When does the tail 1/r⁸ − 1/r¹² outside a hard core first bind in the s wave? Pointwise and averaged bounds

Take H = −∇² − g v(r) (ħ = 1, mass ½) in the continuum in three dimensions, with v(r) = 1/r⁸ − 1/r¹² outside a hard core at r = 1, where the wavefunction vanishes. Bound states with ℓ = 0 appear at g = g₁, g₂, …. Write the radial function at zero energy as f/r, and bound g₁ by iterating from f₀ = 1. Compare the start 1 − 1/r, and the case of ℓ = 1.

Bounds are rounded outwards (lower ones down, upper ones up), and Temple's parameter ρ is rounded down. Errors and gaps come from the printed numbers.

Let h = Gf be the bounded solution of −h″ = v f with h(1) = 0. G has a positive kernel and eigenvalues 1/gⱼ, so g₁ lies between the extremes of f/Gf for any positive f (Collatz–Wielandt). Put fₙ₊₁ = Gfₙ.

v f₀ = 1/r⁸ − 1/r¹²
f₁ = 17/1155 − 1/(42r⁶) + 1/(110r¹⁰)
f₀/f₁ has its minimum 1/(17/1155) = 1155/17 ≈ 67.941 at r = ∞, and diverges at r = 1. Indeed f₀ − (1155/17)f₁ = z⁶(55 − 21z⁴)/34 ≥ 0, with z = 1/r. Then f₂, f₃ and f₄ are found in the same way, but not written out.

G is symmetric, so aᵢ₊ⱼ = ∫₁^∞ v fᵢ fⱼ dr depends only on i + j, and each aₖ/aₖ₊₁ is a Rayleigh quotient above g₁.
a₀ = 1/7 − 1/11 = 4/77 ≈ 0.05194805
a₁ = 17/8085 − 17/12705 − 1/546 + 38/19635 − 1/2310 = 1712/3930927 ≈ 0.0004355207, a₀/a₁ = 51051/428 ≈ 119.2780
a₂ ≈ 4.3621235×10⁻⁶, a₁/a₂ ≈ 99.84144
a₃ ≈ 4.4618615×10⁻⁸, a₂/a₃ ≈ 97.76465
a₄ ≈ 4.5793861×10⁻¹⁰, a₃/a₄ ≈ 97.43362

Temple's inequality needs a number ρ ≤ g₂. Here Tr G = ∫₁^∞ r v (1 − 1/r) dr = 17/1155 ≈ 0.014719, so g₁ ≤ a₁/a₂ ≤ 99.85 gives g₂ ≥ 1/(17/1155 − 1/99.85) ≥ 212. With ρ = 212, g₁ ≥ (ρaₖ₊₁ − aₖ)/(ρaₖ₊₂ − aₖ₊₁) if the numerator is positive, and k = 0 gives about 0.0403823/0.000489250. The row for fₙ gives the extremes of fₙ₋₁/fₙ, and then Temple's lower and Rayleigh's upper bound from the unrounded moments up to a₂ₙ, each pair with its relative gap.

iterate | least ratio | greatest | gap/g₁ | Temple | Rayleigh | gap/g₁
f₁ | 67.9 | none | open | 82.5 | 99.9 | 18%
f₂ | 90.1 | 119.3 | 30% | 97.15 | 97.434 | 0.29%
f₃ | 95.8 | 99.9 | 4.2% | 97.3558 | 97.3649 | 0.0093%
f₄ | 97.05 | 97.77 | 0.74% | 97.36226 | 97.362567 | 0.00032%

A validated node count gives 97.3624855 < g₁ < 97.3624856, and g₂ ≈ 526.0. Measured from the middle of that interval, the last step divided the least ratio's error by 5.0 and Rayleigh's by 30. Knowing g₂ ≥ 526 would raise Temple's bound at f₂ to 97.3583, and cut its error from 0.22% to 0.0043%.

Starting instead from f₀ = 1 − 1/r:
v f₀ = 1/r⁸ − 1/r⁹ − 1/r¹² + 1/r¹³
f₁ = 41/9240 − 1/(42r⁶) + 1/(56r⁷) + 1/(110r¹⁰) − 1/(132r¹¹)
f₀/f₁ has an interior minimum just above 87.9 at r ≈ 1.2, and has its maximum 1/(41/9240) = 9240/41 ≈ 225.37 at r = ∞. Then f₂ is found in the same way, but not written out.
a₀ = 1/7 − 1/4 + 1/9 − 1/11 + 1/6 − 1/13 = 101/36036 ≈ 0.002802753
a₁ ≈ 0.000028280429, a₀/a₁ ≈ 99.10574
a₂ ≈ 2.8971423×10⁻⁷, a₁/a₂ ≈ 97.61491
So a₁/a₂ gives g₁ ≤ 97.62, an error of 0.26% instead of 2.6%, and f₁/f₂ lies between 94.8 and 102.3, a gap of 7.7% instead of 30%.

For ℓ = 1, the radial function is f/r², −h″ + 2h′/r = v f with h(1) = 0, and aᵢ₊ⱼ = ∫₁^∞ v fᵢ fⱼ dr/r². From f₀ = 1:
v f₀ = 1/r⁸ − 1/r¹²
f₁ = 19/1755 − 1/(54r⁶) + 1/(130r¹⁰)
f₀/f₁ has its minimum 1/(19/1755) = 1755/19 ≈ 92.368 at r = ∞, and diverges at r = 1. Indeed f₀ − (1755/19)f₁ = z⁶(65 − 27z⁴)/38 ≥ 0, with z = 1/r. Then f₂ is found in the same way, but not written out.
a₀ = 1/9 − 1/13 = 4/117 ≈ 0.03418803
a₁ = 19/15795 − 19/22815 − 1/810 + 46/33345 − 1/2990 = 16208/89731395 ≈ 0.0001806280, a₀/a₁ = 766935/4052 ≈ 189.2732
a₂ ≈ 1.1922612×10⁻⁶, a₁/a₂ ≈ 151.5003
a₃ ≈ 8.1254123×10⁻⁹, a₂/a₃ ≈ 146.7324
a₄ ≈ 5.5725474×10⁻¹¹, a₃/a₄ ≈ 145.8115
Tr G = 19/1755 ≈ 0.010826 and g₁ ≤ a₁/a₂ ≤ 151.6 allow ρ = 236. Temple's quotient at f₂ is about (7.25336×10⁻⁷)/(5.02580×10⁻⁹), so the moments give 144.3 ≤ g₁ ≤ 145.82, while f₁/f₂ lies between 129 and 190. These gaps are 1.0% and 42% of the node count's g₁ ≈ 145.6.